Delsarte–Yudin bounds for 25 particles on the sphere S² with the inverse-cube repulsion 1/r³

N = 25 classical particles lie on the unit sphere in ℝ³, and r is the chord between two. The energy E sums 1/r³ over all 300 pairs, and E₀ is its minimum.

Bounds are rounded outwards (lower ones down, upper ones up). Gaps come from the printed bounds, and shares of the gap are rounded so that they add up.

With t = x·y = 1 − r²/2, a pair has f(t) = 1/(2 − 2t)^(3/2). The zonal polynomials of S² are P₁ = t, P₂ = (3t² − 1)/2, P₃ = (5t³ − 3t)/2, P₄ = (35t⁴ − 30t² + 3)/8, P₅ = (63t⁵ − 70t³ + 15t)/8, P₆ = (231t⁶ − 315t⁴ + 105t² − 5)/16, P₇ = (429t⁷ − 693t⁵ + 315t³ − 35t)/16, … By the addition theorem, each structure factor S_k = 1 + (2/25) Σ_pairs P_k(t) is a sum of squares. For h = Σ c_k P_k,
E = 312.5 c₀ − 12.5 h(1) + Σ_pairs (f − h) + 12.5 Σ_(k≥1) c_k S_k,
so E₀ ≥ 312.5 c₀ − 12.5 h(1) if h ≤ f and c₁, c₂, … ≥ 0.

Where should h touch f? The uniform moments are ⟨t^j⟩ = 0, 1/3, 0, 1/5, 0, 1/7, 0, 1/9, … If S₁ to S_m vanished, a particle's 24 partners would have Σ t^j = 25⟨t^j⟩ − 1 = −1, 22/3, −1, 4, −1, 18/7, −1, 16/9, … up to j = m. Rule m, the Gauss or Radau quadrature for these sums, puts w partners at each root t of a polynomial. As f's derivatives are nonnegative, its Hermite interpolant there is an h ≤ f. Each has c_k ≥ 0, and proves E₀ ≥ 12.5 Σ w f. The last column is the rule's own 1 + Σ w P_(m+1)(t), which no real configuration can make negative. All entries are calculated from the unrounded t and w.
m | polynomial | t (w) | f(t) | lower bound | S_(m+1)
1 | 24t + 1 | −1/24 (24) | 0.3326 | 99 | −11
2 | (t + 1)(69t − 19) | −1 (5.97), 0.275 (18.03) | 0.1250, 0.5732 | 138 | −11
3 | 63t² + 6t − 19 | −0.599 (11.87), 0.504 (12.13) | 0.1749, 1.011 | 179.2 | −7.4
4 | (t + 1)(95t² − 26t − 19) | −1 (2.61), −0.331 (12.1), 0.605 (9.29) | 0.1250, 0.2303, 1.422 | 203.9 | −7.2
5 | 80t³ + 15t² − 42t − 3 | −0.791 (6.44), −0.070 (10.4), 0.674 (7.16) | 0.1475, 0.3193, 1.899 | 223.3 | −4.6
6 | (t + 1)(91t³ − 15t² − 39t + 3) | −1 (1.41), −0.617 (7.44), 0.076 (9.04), 0.706 (6.11) | 0.1250, 0.1720, 0.3979, 2.216 | 232.40 | −3.4
7 | 63t⁴ + 28t³ − 42t² − 12t + 3 | −0.886 (3.59), −0.446 (7.03), 0.167 (7.8), 0.720 (5.58) | 0.1365, 0.2033, 0.4652, 2.392 | 236.13 | 0
The rule for m = 8 is the same. Rule 7 has S₉ = 7.7, S₁₀ = 1.5, S₁₁ = −2.4, S₁₂ = 0.96, S₁₃ = −0.046.

For an explicit h of degree 7, round the nodes to −0.9, −0.9, −0.45, −0.45, 0.15, 0.15, 0.7, 0.7 (doubled where h is tangent). Calculated unrounded and shown to 4 decimals, f's divided differences are
order 0: 0.135, 0.135, 0.2025, 0.2025, 0.4512, 0.4512, 2.1517, 2.1517
order 1: 0.1066, 0.15, 0.2095, 0.4144, 0.7962, 3.0918, 10.7583
order 2: 0.0965, 0.1322, 0.3416, 0.6362, 4.1739, 13.939
order 3: 0.0794, 0.1994, 0.491, 3.0763, 17.7547
order 4: 0.1143, 0.2776, 2.2481, 12.7638
order 5: 0.1555, 1.2316, 9.1441
order 6: 0.6725, 4.9453
order 7: 2.6705
h = 0.135 + 0.1066(t + 0.9) + 0.0965(t + 0.9)² + 0.0794(t + 0.9)²(t + 0.45) + 0.1143(t + 0.9)²(t + 0.45)² + 0.1555(t + 0.9)²(t + 0.45)²(t − 0.15) + 0.6725(t + 0.9)²(t + 0.45)²(t − 0.15)² + 2.6705(t + 0.9)²(t + 0.45)²(t − 0.15)²(t − 0.7)
= 0.3485 + 0.5732t + 0.7445t² + 0.0184t³ − 0.7238t⁴ + 2.2102t⁵ + 5.2124t⁶ + 2.6705t⁷
= 1.1965 + 2.4216 P₁ + 2.5648 P₂ + 2.1226 P₃ + 1.4592 P₄ + 0.8285 P₅ + 0.361 P₆ + 0.0996 P₇.
Here f − h = (t + 0.9)²(t + 0.45)²(t − 0.15)²(t − 0.7)² f⁽⁸⁾(ξ)/40320 ≥ 0, h(1) = 11.0538 and E₀ ≥ 235.7.

Rule 7 violates S₁₁ ≥ 0. Linear programs go further, with h ≤ f proved in interval arithmetic.
degree | k > 7 held at S_k ≈ 0 | nearest shells t (w) with w ≥ 0.01, uncertified | lower bound | next S_k ≤ −0.002 (k ≤ 24) | seconds
11 | 11 | −0.277 (3.4), 0.19 (7.22), 0.722 (5.5) | 236.52 | S₁₂ = −1.1 | 0.09
12 | 11, 12 | −0.165 (2.43), 0.199 (6.86), 0.723 (5.48) | 236.56 | S₁₃ = −1.9 | 0.09
13 | 11, 12, 13 | 0.057 (4.24), 0.265 (4.06), 0.725 (5.39) | 236.90 | S₂₀ = −0.064 | 0.1
20 | 11, 12, 13, 15, 20 | 0.061 (4.32), 0.267 (3.96), 0.725 (5.39) | 236.90 | S₂₂ = −0.12 | 0.08
24 | 11, 12, 13, 15, 20, 22 | 0.067 (4.17), 0.269 (3.88), 0.725 (5.39) | 236.90 | – | 0.1

The best of 1000 numerical descents has, numerically, the point group Cs and 15 kinds of site, with t from −0.965 to 0.769. Its verified energy gives 236.90 ≤ E₀ ≤ 239.08. Relative to the upper bound, the gap is 59% at degree 1, 42% at 2, 25% at 3, 15% at 4, 6.6% at 5, 2.8% at 6, 1.2% at 7, 1.1% at 11, 1.1% at 12, 0.91% at 13, 0.91% at 20 and 0.91% at 24.

Of the remaining gap of 2.18, Σ (f − h) supplies 58.9% (all shares are uncertified, and from unrounded values). Here the trial's pairs are assigned to the relaxed optimum's nearest shell in t:
r | partners, relaxed | partners, trial | share of gap
0.742 | 5.39 | 5.44 | 47.2%
1.209 | 3.88 | 3.36 | 4.2%
1.366 | 4.17 | 3.12 | 0.1%
1.425 | 0.24 | 2.08 | 0.4%
1.682 | 5.13 | 4.24 | 1.4%
1.810 | 2.24 | 2.72 | 0.8%
1.911 | 0.061 | 0.8 | 0.2%
1.952 | 2.89 | 2.24 | 4.6%
The S_k supply 41.1%, with 13.9% from those that the next table leaves out. Forbidding P_k at degree 24 adds the last column to the relative gap. A 0 means zero within the solvers' tolerance.
k | c_k | relaxed S_k | trial S_k | share of gap | loss
1 | 2.55 | 0 | 2.1×10⁻⁶ | under 0.1% | 79%
2 | 2.74 | 0 | 0.00022 | 0.3% | 53%
5 | 0.993 | 0 | 0.015 | 8.7% | 11%
6 | 0.452 | 0 | 0.024 | 6.2% | 4.9%
7 | 0.159 | 0 | 0.055 | 5.0% | 1.5%
8 | 0 | 0.90 | 1.4 | 0% | 0
9 | 0 | 5.9 | 4.8 | 0% | 0
10 | 0 | 1.2 | 1.0 | 0% | 0
11 | 0.0343 | 0 | 0.35 | 7.0% | 0.16%

No slack term can exceed the gap, so a ground state has every r ≥ 0.49 (by interval bounds on the last f − h; the trial's least is 0.680) and S₁ ≤ 2.18/(12.5c₁) ≤ 0.069, or |Σx| ≤ 1.4.